When does a star of 5 + 3 + 1 relativistic bosons with masses 1, 3 and 6 collapse?

In the 3D continuum, H = Σ √(pᵢ² + mᵢ²) − GΣ mᵢmⱼ/rᵢⱼ, with ħ = c = 1. The bosons are 5 of mass 1 (A), 3 of mass 3 (B) and 1 of mass 6 (C). Bound G*, the coupling beyond which H has no lower bound.

Final and intermediate bounds are rounded outwards (lower ones down, upper ones up), with each t rounded up. Gaps come from the printed bounds.

1. Sharing out the pairs. By Kato's inequality, √(p² + m²) ≥ |p| ≥ 2/(πr) about any point. Split each pair's attraction between its two ends, and call a particle's total its load. Then H ≥ 0 if G times every load is at most 2/π. In units of G, the strengths total 10 for AA, 27 for BB, 45 for AB, 30 for AC and 54 for BC.
Split evenly, each A carries (10 + 0.5·45 + 0.5·30)/5 = 9.5, B carries (27 + 0.5·45 + 0.5·54)/3 = 25.5 and C carries (0.5·30 + 0.5·54) = 42. So G* ≥ 2/(π·42) ≥ 0.01515.
If A takes all of AB, A takes all of AC and B takes 0.63 of BC, each A carries (10 + 45 + 30)/5 = 17, B carries (27 + 0.63·54)/3 = 20.34 and C carries (0.37·54) = 19.98. So G* ≥ 2/(π·20.34) ≥ 0.03129.

2. A collapsing state. √(p² + m²) ≤ |p| + m, and e^(−ar) has ⟨|p|⟩ = 8a/(3π). Clouds from e^(−ar) and e^(−br) have ⟨1/r₁₂⟩ = ab(a² + 3ab + b²)/(a + b)³, which is 5a/8 at a = b. Put A in e^(−λr), B in e^(−4λr) and C in e^(−5λr). The kinetic energy is at most the rest mass plus 176λ/(3π). The attraction is Gλ times 10·5·1/8 + 27·5·4/8 + 45·4·(1² + 3·4 + 4²)/5³ + 30·5·(1² + 3·5 + 5²)/6³ + 54·4·5·(4² + 3·4·5 + 5²)/9³ ≥ 293.61. If that wins, ⟨H⟩ → −∞ as λ grows, so G* ≤ 176/(3π·293.61) ≤ 0.06361.

Result: 0.03129 ≤ G* ≤ 0.06361. Relative to the upper bound, 0.06361, the gaps are 76.2% (even split) and 50.8% (tuned split).

Below collapse, use √(p² + m²) ≥ t|p| + m√(1 − t²) with t ≥ πG·load/2, so that t|p| cancels each load. From above, ⟨√(p² + m²)⟩ ≤ √(⟨p²⟩ + m²). At G = 0.02, t = 0.535, 0.639, 0.628 puts the lowest energy above 5·√(1 − 0.535²) + 9·√(1 − 0.639²) + 6·√(1 − 0.628²) ≥ 15.816. Step 2's state at λ = 0.24 puts it below 5·√(0.24² + 1²) + 3·√(0.96² + 3²) + √(1.2² + 6²) − 0.02·0.24·293.61 ≤ 19.302, against the rest mass 20.

Second case. The bosons are 5 of mass 1 (A), 3 of mass 6 (B) and 1 of mass 10 (C).

1. Sharing out the pairs. In units of G, the strengths total 10 for AA, 108 for BB, 90 for AB, 50 for AC and 180 for BC.
Split evenly, each A carries (10 + 0.5·90 + 0.5·50)/5 = 16, B carries (108 + 0.5·90 + 0.5·180)/3 = 81 and C carries (0.5·50 + 0.5·180) = 115. So G* ≥ 2/(π·115) ≥ 0.00553.
If A takes all of AB, A takes all of AC and B takes 0.6 of BC, each A carries (10 + 90 + 50)/5 = 30, B carries (108 + 0.6·180)/3 = 72 and C carries (0.4·180) = 72. So G* ≥ 2/(π·72) ≥ 0.00884.

2. A collapsing state. Put A in a state so wide that only its rest mass counts, B in e^(−5λr) and C in e^(−6λr). The kinetic energy is at most the rest mass plus 168λ/(3π). The attraction is Gλ times 108·5·5/8 + 180·5·6·(5² + 3·5·6 + 6²)/11³ ≥ 950.12. If that wins, ⟨H⟩ → −∞ as λ grows, so G* ≤ 168/(3π·950.12) ≤ 0.01877.

Result: 0.00884 ≤ G* ≤ 0.01877. Relative to the upper bound, 0.01877, the gaps are 70.5% (even split) and 52.9% (tuned split).

At G = 0.006, t = 0.283, 0.679, 0.679 puts the lowest energy above 5·√(1 − 0.283²) + 18·√(1 − 0.679²) + 10·√(1 − 0.679²) ≥ 25.35. Step 2's state at λ = 0.37 puts it below 5 + 3·√(1.85² + 6²) + √(2.22² + 10²) − 0.006·0.37·950.12 ≤ 31.98, against the rest mass 33.

Third case. The bosons are 5 of mass 3 (A), 3 of mass 4 (B) and 1 of mass 10 (C).

1. Sharing out the pairs. In units of G, the strengths total 90 for AA, 48 for BB, 180 for AB, 150 for AC and 120 for BC.
Split evenly, each A carries (90 + 0.5·180 + 0.5·150)/5 = 51, B carries (48 + 0.5·180 + 0.5·120)/3 = 66 and C carries (0.5·150 + 0.5·120) = 135. So G* ≥ 2/(π·135) ≥ 0.00471.
If A takes 0.48 of AB, A takes all of AC and B takes 0.46 of BC, each A carries (90 + 0.48·180 + 150)/5 = 65.28, B carries (48 + 0.52·180 + 0.46·120)/3 = 65.6 and C carries (0.54·120) = 64.8. So G* ≥ 2/(π·65.6) ≥ 0.00970.

2. A collapsing state. Put A in e^(−4λr), B in e^(−5λr) and C in e^(−7λr). The kinetic energy is at most the rest mass plus 336λ/(3π). The attraction is Gλ times 90·5·4/8 + 48·5·5/8 + 180·4·5·(4² + 3·4·5 + 5²)/9³ + 150·4·7·(4² + 3·4·7 + 7²)/11³ + 120·5·7·(5² + 3·5·7 + 7²)/12³ ≥ 1779.0. If that wins, ⟨H⟩ → −∞ as λ grows, so G* ≤ 336/(3π·1779.0) ≤ 0.02004.

Result: 0.00970 ≤ G* ≤ 0.02004. Relative to the upper bound, 0.02004, the gaps are 76.5% (even split) and 51.6% (tuned split).

At G = 0.007, t = 0.718, 0.722, 0.713 puts the lowest energy above 15·√(1 − 0.718²) + 12·√(1 − 0.722²) + 10·√(1 − 0.713²) ≥ 25.75. Step 2's state at λ = 0.26 puts it below 5·√(1.04² + 3²) + 3·√(1.3² + 4²) + √(1.82² + 10²) − 0.007·0.26·1779.0 ≤ 35.43, against the rest mass 37.